Error bounds on the quadrupole moment Θ_xx of 4-thiouracil

4-Thiouracil, C₄H₄N₂OS, is the planar ring NH–C(O)–NH–C(S)–CH–CH, numbered 1 to 6 in that order, with O7 on C2 and S8 on C4. The ring atoms lie on a circle in the yz plane, with z pointing from its centre to N1 and numbers increasing from +z towards +y, and outside bonds are radial. It has N1–C2 = 1.39, C2–N3 = 1.39, N3–C4 = 1.38, C4–C5 = 1.45, C5–C6 = 1.36, C6–N1 = 1.37, C2–O7 = 1.22, C4–S8 = 1.66, N–H = 1.01 and C–H = 1.09 Å. Ĥ is the Coulomb Hamiltonian of 10 π electrons (56 more are frozen) in 8 orbitals: π₁² π₂² π₃² π₄² π₅² of Hartree–Fock (RHF) in cc-pVDZ, and the 3 virtual π combinations closest to the STO-3G space. Its rounded integrals define a finite-basis problem, not the continuum one. Energies are in mEh, with totals counted from E(RHF) = −735.142 Eh. The Fock levels are π₁ −666 (28% on C2), π₂ −538 (37% each on N1 and N3), π₃ −516 (40% on O7), π₄ −391, π₅ −322 (58% on S8), π₆ 137 (35% on C4), π₇ 228 (44% on C2) and π₈ 359 (23% on C5). Percentages are uncertified weights of orbitals on atoms and, below, of vectors in excitations i → a of the RHF determinant (only the largest are listed).

ψ is the lowest of 1176 ¹A′ states (in Cs), and A is the quadrupole moment Θ_xx, ½Σq(3x² − r²) over all charges q, about the centre of nuclear charge (in ea₀²). Operators are projected on these states. Atomic orbitals are the valence STO-3G functions, projected on the active orbitals and Löwdin-orthogonalized. Enclose ⟨A⟩ in ψ from the means E, a and standard deviations σ, Δ of Ĥ, A in trial states φ: configuration interaction truncated by excitation rank. A sharp floor under the second level may be used. Bounds are rounded outwards. Widths are taken from the printed bounds; other table entries, intermediate steps and diagnostics use unrounded values.

As an exception, ratios quoted in the text come from the printed numbers. Bounds on sin θ and the margin after ± are rounded up, and the worst-case cos θ down.

The one-electron matrix of A has the rounded eigenvalues 0.05, 0.88, 2.83, 3.29, 5.43, 6.15, 9.06, 12.33, and the nuclei and frozen electrons add −51.24. Filling the unrounded ones from either end with 5 pairs gives A₋ = −26.3 ≤ A ≤ A₊ = 21.3. Shell by shell, RHF gives −51.244 (nuclei and frozen electrons) + 2×3.922 (π₁) + 2×3.121 (π₂) + 2×6.621 (π₃) + 2×5.428 (π₄) + 2×6.604 (π₅) ≈ 0.15. The determinant's Δ² = 2×2.58² (π₃ → π₇) + 2×2.00² (π₄ → π₆) + 2×1.87² (π₅ → π₆) + 2×1.63² (π₅ → π₈) + 2×1.54² (π₄ → π₇) + 2×1.54² (π₃ → π₆) + … ≈ 7.70², and its σ² = 231² is 8.2% π₃ π₄ → π₇ π₈, 7.9% π₃² → π₇² and 6.2% π₅² → π₆². The second ¹A′ level (79% π₅ → π₆), rounded down, is β = 190. A verified Cholesky factorization of Ĥ − β plus a rank-one term proves that only ψ lies below it (this step needs the whole matrix, and is not timed below).

Write ψ = φ cos θ + χ sin θ, with χ ⊥ φ. Any admixture of levels above β adds to the spread of φ's energy, so (Temple, Eckart) tan θ ≤ σ/(β − E), which for CISD is 68.36/(190 + 56.7): at worst, sin θ = 0.2671 and cos θ = 0.9636. If B ⪰ 0 has mean b in φ, Cauchy–Schwarz gives ⟨B⟩ ≥ ⟨ψ|B|φ⟩²/b ≥ (b cos θ − Δ sin θ)²/b for a positive bracket (Weinhold). Here a = −0.51 and Δ = 6.912. For B = A + 26.3 the bracket is 25.79×0.9636 − 6.912×0.2671 = 23.01, so ⟨A⟩ ≥ −26.3 + 23.01²/25.79 ≈ −5.8. For B = 21.3 − A the bracket is 21.81×0.9636 − 6.912×0.2671 = 19.17, so ⟨A⟩ ≤ 21.3 − 19.17²/21.81 ≈ 4.5. Without Δ, the bound a ± (A₊ − A₋) sin θ = −0.51 ± 12.8 is 2.5 times as wide.

The same steps for each trial state, with the milliseconds taken to find it, give:
φ | dimension | ms | E | σ | a | Δ | sin θ ≤ | lower | upper
RHF | 1 | <0.1 | 0.0 | 231 | 0.15 | 7.70 | 0.773 | −21.9 | 18.7
CISD | 136 | 0.7 | −56.7 | 68.4 | −0.51 | 6.91 | 0.268 | −5.8 | 4.5
CISDT | 466 | 7 | −57.4 | 62.2 | −0.54 | 6.88 | 0.244 | −5.3 | 3.9
CISDTQ | 901 | 46 | −59.5 | 9.36 | −0.60 | 6.82 | 0.0375 | −1.2 | 0.0
CISDTQ5 | 1126 | 97 | −59.5 | 7.25 | −0.60 | 6.81 | 0.0291 | −1.02 | −0.18

The RHF value, 0.147, is first excluded by CISDTQ, and CISDTQ5 proves that correlation in this space lowers ⟨A⟩ by 0.32 to 1.17 ea₀². ⟨A⟩ is negative, as CISDTQ5 is the first to prove; RHF has it wrong. The width at CISDTQ5 is 112% of 0.748, the distance from RHF's 0.147 to the uncertified true −0.601.

Diagonalization (uncertified) gives E₀ = −59.57 and ⟨A⟩ = −0.601, and locates the slack. For some of the trial states, the table compares the bound on sin θ that an exact E₀ would allow with the true value, and then shows what the error χ is made of and how much it changes ⟨A⟩:
φ | E − E₀ | Eckart's √((E − E₀)/(β − E₀)) | true sin θ | χ | unsigned cosine of χ and (A − a)φ | linear term, sin 2θ ⟨χ, Aφ⟩ | ⟨A⟩ − a
CISD | 2.9 | 0.11 | 0.047 | 58% quadruples | 0.14 | −0.092 | −0.093
CISDT | 2.2 | 0.094 | 0.038 | 88% quadruples | 0.11 | −0.060 | −0.062
CISDTQ | 0.034 | 0.012 | 0.0037 | 49% 6-fold excitations | 0.028 | −0.0014 | −0.0014
CISDTQ5 | 0.019 | 0.0087 | 0.0026 | 97% 6-fold excitations | 0.027 | −0.00097 | −0.0010

At CISDT, the bound on sin θ is 6.4 times the truth: it allows for an error only 250 above E₀, while the root-mean-square excitation is 1640. For CISDT, (A − a)φ is 91% singles and χ mainly quadruples, and taking the two as parallel overstates the linear term 9.1-fold.

With CISDTQ5's sin θ ≤ 0.0291, other observables are bounded too:
observable | range | RHF | a | Δ | lower | upper
C5–C6 π bond order, ½(u†v + v†u) summed over spin, for their atomic p_x orbitals u and v | [−1, 1] | 0.841 | 0.804 | 0.389 | 0.780 | 0.827
occupation of π₆, the number of electrons in that orbital | [0, 2] | 0 | 0.061 | 0.306 | 0.044 | 0.081